Ising model on the square lattice, with J₁, J₄ and h

The infinite square lattice consists of the integer points (x, y), with metric R² = x² + y². Each site has a spin σ = ±1, and H = Σ J σᵢσⱼ − Σ h σᵢ, counting each pair once, with couplings labelled by symmetry class.

class | R² | example | pairs per site
1 | 1 | (0,0) to (1,0) | 2
4 | 5 | (0,0) to (2,1) | 4

Bound the ground-state energy per site, E₀, for (J₁, J₄, h) = (−3, 1, 2), (3, −1, 1), (3, −1, 6), (−3, 3, 16) and (−3, 1, 6).

With spatial averages M = ⟨σ⟩ and C = ⟨σᵢσⱼ⟩, the energy per site is E = 2J₁C₁ + 4J₄C₄ − hM. An inequality that holds in every state of a small cluster can be averaged over all the cluster's symmetry images. That makes it a linear constraint on these moments in any configuration, periodic or not. Below, a, b, c, … are the values on a cluster's sites, in order, and brackets give the classes of their pairs. Each step adds a constraint that the last optimum violates, and minimizes E again. The steps were picked from a wider search, with the final certificate known.

For (−3, 1, 2), E = −2M − 6C₁ + 4C₄. Term by term, E ≥ −12 at the moments (M, C₁, C₄) = (1, 1, −1).
On the pair a (0,0), b (2,1) [in class 4], L₁ = ⟨(1−a)(1−b)⟩ = 1 − 2M + C₄ ≥ 0. It was −2 at the last optimum; now linear programming gives E ≥ −10 at (0, 1, −1).
On the parallelogram a (1,1), b (−1,0), c (0,0), d (0,1) [bc, cd, da in class 1; ab in 4], one of a ≠ b, b = c, c = d, d = a must fail. Their failure rates obey (1 + C₄)/2 + 3(1 − C₁)/2 ≥ 1, or L₂ = 2 − 3C₁ + C₄ ≥ 0. It was −2; now E ≥ −6 at (0, 1/3, −1).
On a (−1,−1), b (0,0), c (1,0), d (0,1) [bc, bd in 1; ab, cd in a further class 2, with R² = 2; ac, ad in 4], ⟨(a−b+c+d−1)²⟩ = 5 − 4M − 4C₁ + 4C₄ ≥ 1, as the sum is odd, so L₃ = 1 − M − C₁ + C₄ ≥ 0. It was −1/3; now E ≥ −16/3 at (−1/3, 1/3, −1).
On the sites of L₃, ⟨(a−b+c+d+1)²⟩ = 5 + 4M − 4C₁ + 4C₄ ≥ 1, so L₄ = 1 + M − C₁ + C₄ ≥ 0. It was −2/3; now E ≥ −5 at (0, 1/2, −1/2).
The certificate is E + 5 = L₂ + (5/2)L₃ + (1/2)L₄, in which no term is negative. From above, a search of periodic cells suggests σ = −1 only where y ≡ 0, 1 mod 4 (4-site cell). Per cell 2 of 8 and 12 of 16 pairs are antiparallel, which matches the optimum, so E₀ = −5.
Relative to the ordering energy (a uniformly random configuration’s energy minus this one’s), 5, the gap went 140%, 100%, 20%, 6.7%, 0, and dropping one constraint reopens it to 20% (L₂), 14% (L₃) or 6.7% (L₄). For general couplings the multipliers are −J₁ − 2J₄ on L₂, (J₁ + 6J₄ + h)/2 on L₃ and (J₁ + 6J₄ − h)/2 on L₄. Varying h alone, the proof holds for −3 ≤ h ≤ 3. Above 3 the structure is beaten by σ = +1 everywhere, with moments (1, 1, 1).

For (3, −1, 1), E = −M + 6C₁ − 4C₄. With L₁ to L₄, E ≥ −11 at (1, −1, 1).
On (0,0), (1,0) [in class 1], L₅ = ⟨(1−a)(1−b)⟩ = 1 − 2M + C₁ ≥ 0. It was −2; now E ≥ −10 at (0, −1, 1).
On the sites of L₃, ⟨(b+c+d−a+1)²⟩ = 5 + 4M + 4C₁ − 4C₄ ≥ 1, so L₆ = 1 + M + C₁ − C₄ ≥ 0. It was −1; now E ≥ −19/3 at (1/3, −1/3, 1).
On the sites of L₃, ⟨(b+c+d−a−1)²⟩ = 5 − 4M + 4C₁ − 4C₄ ≥ 1, so L₇ = 1 − M + C₁ − C₄ ≥ 0. It was −2/3; now E ≥ −6 at (0, −1, 0).
On the sites of L₂, one of a = b, b ≠ c, c ≠ d, d ≠ a must fail. Their failure rates obey (1 − C₄)/2 + 3(1 + C₁)/2 ≥ 1, or L₈ = 2 + 3C₁ − C₄ ≥ 0. It was −1; now E ≥ −5 at (0, −1/2, 1/2).
The certificate is E + 5 = L₆ + 2L₇ + L₈. Take σ = −1 only where 2x + y ≡ 0, 1 mod 4 (4-site cell). Per cell 6 of 8 and 4 of 16 pairs are antiparallel, which matches the optimum, so E₀ = −5.
Relative to the ordering energy, 5, the gap went 120%, 100%, 27%, 20%, 0, and dropping one constraint reopens it to 13% (L₆), 27% (L₇) or 20% (L₈). The simpler choice of σ = −1 only where x − y ≡ 0 mod 3 (3-site cell) has moments (1/3, −1/3, 1/3), so the certificate's nonzero terms are L₆ = 2/3 and L₈ = 2/3, and it lies 2/3 + 2/3 = 4/3 above the lower bound.

For (3, −1, 6), E = −6M + 6C₁ − 4C₄. With L₁ to L₈, E ≥ −28/5 at (1/5, −3/5, 1/5).
On a (0,0), b (1,0), c (2,0), d (0,1), e (1,1), add these lines, whose means follow the arrows:
  −(a + b + d + e) → −4M
  2bc + ab + ad + be + de → 6C₁
  −2cd → −2C₄
  ae − bd → 0, in class 2
Over 2⁵ states the least sum is −4, so L₉ = 2 − 2M + 3C₁ − C₄ ≥ 0. It was −2/5; now E ≥ −16/3 at (1/3, −1/3, 1/3).
The certificate is E + 16/3 = (2/3)L₅ + (10/3)L₇ + (2/3)L₉. Take σ = −1 only where x − y ≡ 0 mod 3 (3-site cell). Per cell 4 of 6 and 4 of 12 pairs are antiparallel, which matches the optimum, so E₀ = −16/3.
Relative to the ordering energy, 16/3, the gap went 5.0%, 0, and dropping one constraint reopens it to 5.0% (L₅), 31% (L₇) or 5.0% (L₉). As C₄ = 1/3 + (1/3)L₅ − (4/3)L₇ + (1/3)L₉, any configuration within ε of E₀ has 1/3 − (2/5)ε ≤ C₄ ≤ 1/3 + (1/2)ε.

For (−3, 3, 16), E = −16M − 6C₁ + 12C₄. With L₁ to L₉, E ≥ −12 at (0, 0, −1).
On a (0,1), b (0,0), c (1,2), d (2,0) [ab in 1; bc, cd, da in 4], one of a = b, b ≠ c, c ≠ d, d ≠ a must fail. Their failure rates obey (1 − C₁)/2 + 3(1 + C₄)/2 ≥ 1, or L₁₀ = 2 − C₁ + 3C₄ ≥ 0. It was −1; now E ≥ −58/5 at (1/5, 1/5, −3/5).
On (0,0), (1,0), (3,1) [ab in 1; bc in 4; ac in a further class 7, with R² = 10], (b+c−a)² ≥ 1 gives 1 − C₁ + C₄ − C₇ ≥ 0. On the square a (1,−1), b (−1,0), c (2,1), d (0,2) [ab, ac, bd, cd in 4; ad, bc in 7], ⟨(a+b+c+d−1)²⟩ = 5 − 8M + 8C₄ + 4C₇ ≥ 1, so 1 − 2M + 2C₄ + C₇ ≥ 0. Adding these two cancels C₇ and leaves L₁₁ = 2 − 2M − C₁ + 3C₄ ≥ 0. It was −2/5; now E ≥ −34/3 at (1/3, 1/3, −1/3).
The certificate is E + 34/3 = (14/3)L₁ + (16/3)L₃ + (2/3)L₁₁. Take σ = −1 only where y ≡ 0 mod 3 (3-site cell). Per cell 2 of 6 and 8 of 12 pairs are antiparallel, which matches the optimum, so E₀ = −34/3.
Relative to the ordering energy, 34/3, the gap went 5.9%, 2.4%, 0, and dropping one constraint reopens it to 16% (L₁), 9.4% (L₃) or 2.4% (L₁₁). For general couplings the multipliers are (2J₁ − 4J₄ + 2h)/3 on L₁, (h − 8J₁ − 8J₄)/3 on L₃ and (2J₁ + 8J₄ − h)/3 on L₁₁. Varying h alone, the proof holds for 9 ≤ h ≤ 18. Below 9 the structure is beaten by σ = −1 only where y ≡ 0, 1 mod 4 (4-site cell), with moments (0, 1/2, −1/2). Above 18 it is beaten by σ = +1 everywhere, with moments (1, 1, 1).

For (−3, 1, 6), E = −6M − 6C₁ + 4C₄. With L₁ to L₁₁, E ≥ −8 at (1, 1, 1).
The certificate is E + 8 = 3L₁ + L₂ + 3(1 − C₁). Take σ = +1 everywhere. Per cell 0 of 2 and 0 of 4 pairs are antiparallel, which matches the optimum, so E₀ = −8.
As C₄ = 1 + L₂ − 3(1 − C₁), and C₄ ≤ 1 always, any configuration within ε of E₀ has 1 − ε ≤ C₄ ≤ 1.

The searches whose results were kept took 0.8 s.